Stability against breakup of t d μ⁻ e⁻

Four point charges move in continuous three-dimensional space, with H = Σ pᵢ²/2mᵢ + Σᵢ<ⱼ qᵢqⱼ/rᵢⱼ and ħ = 1. Particles 1 to 4 are t, d, μ⁻, e⁻, with charges +1, +1, −1, −1 and masses 5496.9, 3670.5, 206.77, 1 in electron masses, so that energies are in hartree. Only Coulomb forces act, and nothing decays. E is the bottom of the spectrum, at zero total momentum. Labels such as 13 name groups of particles. Is there a bound state, and by how much?

All bounds are rounded outwards (lower ones down, upper ones up), with T and the required −V rounded up. Percentages come from the printed numbers and, except the first trial function's, are rounded down.

By the HVZ theorem the continuum starts at the lowest breakup into two fragments. A trial energy proves binding only against lower bounds on those. A fragment with no attraction counts as 0, and a pair with attraction −g/r and ν = 1/mᵢ + 1/mⱼ has −g²/(2ν). Triples are bounded below by a verified local energy (Barta) or by their pairs. Upper bounds come from Gaussians or from their own breakups. Rounded outwards:
13 (t μ⁻): g = 1, ν = 1/5496.9 + 1/206.77, energy [−99.638, −99.637]
14 (t e⁻): g = 1, ν = 1/5496.9 + 1, energy [−0.500, −0.499]
23 (d μ⁻): g = 1, ν = 1/3670.5 + 1/206.77, energy [−97.872, −97.871]
24 (d e⁻): g = 1, ν = 1/3670.5 + 1, energy [−0.500, −0.499]
123 (t d μ⁻): [−111.619, −111.362], at least 11% below its pair 13
124 (t d e⁻): [−0.601, −0.596], at least 19% below its pair 14
134 (t μ⁻ e⁻): [−99.807, −99.637], not shown to be below its pair 13
234 (d μ⁻ e⁻): [−98.051, −97.871], not shown to be below its pair 23

The breakups are:
fragments | their charges | energy
123 + 4 | +1, −1 | [−111.619, −111.362]
13 + 24 | 0, 0 | [−100.138, −100.136]
134 + 2 | −1, +1 | [−99.807, −99.637]
14 + 23 | 0, 0 | [−98.372, −98.370]
234 + 1 | −1, +1 | [−98.051, −97.871]
124 + 3 | +1, −1 | [−0.601, −0.596]
12 + 34 | +2, −2 | 0
The lowest is 123 + 4. If the lowest breakup has oppositely charged fragments, their 1/r tail binds them. So it's enough to get below the breakups whose fragments aren't oppositely charged, which lie at or above −100.138 (13 + 24). The fragments 123 + 4 already do, so the system is bound whatever a trial function gives.

A first trial function is exp(−Σ aᵢⱼrᵢⱼ²), with a₁₃ = 11000, a₁₄ = 0.038, a₂₃ = 73, a₂₄ = 0.25 and the rest zero. Its kinetic energy is (3/2)Σaν ≈ (3/2)(11000 × 0.005018 + 0.038 × 1.000 + 73 × 0.005109 + 0.25 × 1.000) ≈ 83.8. Each ⟨1/r⟩ is √(8/(πΩ)), where Ω is the pair's resistance in a network of conductances aᵢⱼ: Ω₁₂ = 0.01378, Ω₁₃ = 9.091×10⁻⁵, Ω₁₄ = 3.483, Ω₂₃ = 0.01369, Ω₂₄ = 3.472, Ω₃₄ = 3.483. The potential energy is 13.59 − 167.4 − 0.8551 − 13.64 − 0.8564 + 0.8551 ≈ −168.3. The total, about −84.5, is 24% short of −111.619.

Sums of such Gaussians, with every aᵢⱼ locally optimized as a random search adds terms, under a growing cap on their widths, give in ball arithmetic the upper bounds U. Margins are relative, and rounded down.
Gaussians | U | margin below −111.619 | below −111.362 (no proof) | seconds
1 | −84.9 | −24.0% | −23.8% | 0.3
3 | −99.4 | −11.0% | −10.8% | 1
8 | −100.0 | −10.5% | −10.3% | 2.3
20 | −100.134 | −10.3% | −10.1% | 4.6
60 | −100.136 | −10.3% | −10.1% | 8.7
200 | −111.864 | 0.219% | 0.450% | 26

U first passes −111.619 with 200 Gaussians. The system is bound, by at least 0.245. A separate splitting of H into triples gives E ≥ −117.43, so the binding energy is at most 6.07.

In the last trial state (⟨1/r⟩ is rounded so as to raise the energy, and ⟨r⟩ is uncertified):
pairs | qᵢqⱼ | ⟨1/r⟩ | ⟨r⟩ | ⟨r⟩ of the pair alone
12 | +1 | 83.500 | 0.0133 | –
13 | −1 | 156.79 | 0.00979 | 0.00753
14 | −1 | 0.99960 | 1.50 | 1.50
23 | −1 | 149.43 | 0.0102 | 0.00766
24 | −1 | 0.99959 | 1.50 | 1.50
34 | +1 | 0.99956 | 1.50 | –
Its potential energy is thus V ≤ −223.71, and its kinetic energy is found to be T ≤ 18037/m₁ + 16720/m₂ + 21407/m₃ + 0.49970/m₄. For other masses the same state, best dilated, gives E ≤ −V²/(4T). That proves binding if it's below each breakup whose fragments don't have opposite charges, since a 1/r tail binds any that do. For example:
change | T | E ≤ | those breakups ≥ | verdict
m₁ × 0.5 | 115.15 | −108.65 | −98.38 (14 + 23) | bound
m₁ × 0.9 | 112.24 | −111.47 | −99.74 (13 + 24) | bound
m₁ × 1.1 | 111.57 | −112.14 | −100.47 (13 + 24) | bound
m₁ × 2 | 110.23 | −113.50 | −101.98 (13 + 24) | bound
m₂ × 0.5 | 116.43 | −107.45 | −100.14 (13 + 24) | bound
m₂ × 0.9 | 112.38 | −111.33 | −100.14 (13 + 24) | bound
m₂ × 1.1 | 111.46 | −112.25 | −100.14 (13 + 24) | bound
m₂ × 2 | 109.59 | −114.16 | −101.06 (14 + 23) | bound
m₃ × 0.5 | 215.40 | −58.08 | −51.24 (13 + 24) | bound
m₃ × 0.9 | 123.38 | −101.40 | −90.50 (13 + 24) | bound
m₃ × 1.1 | 102.46 | −122.11 | −109.71 (13 + 24) | bound
m₃ × 2 | 60.102 | −208.17 | −192.81 (13 + 24) | bound
At the original masses it's enough that −V ≥ 223.49 > √(4 × 111.87 × 111.619). The repulsions add up to at most 84.50 and can only raise thresholds, so they could all be 0.26% stronger.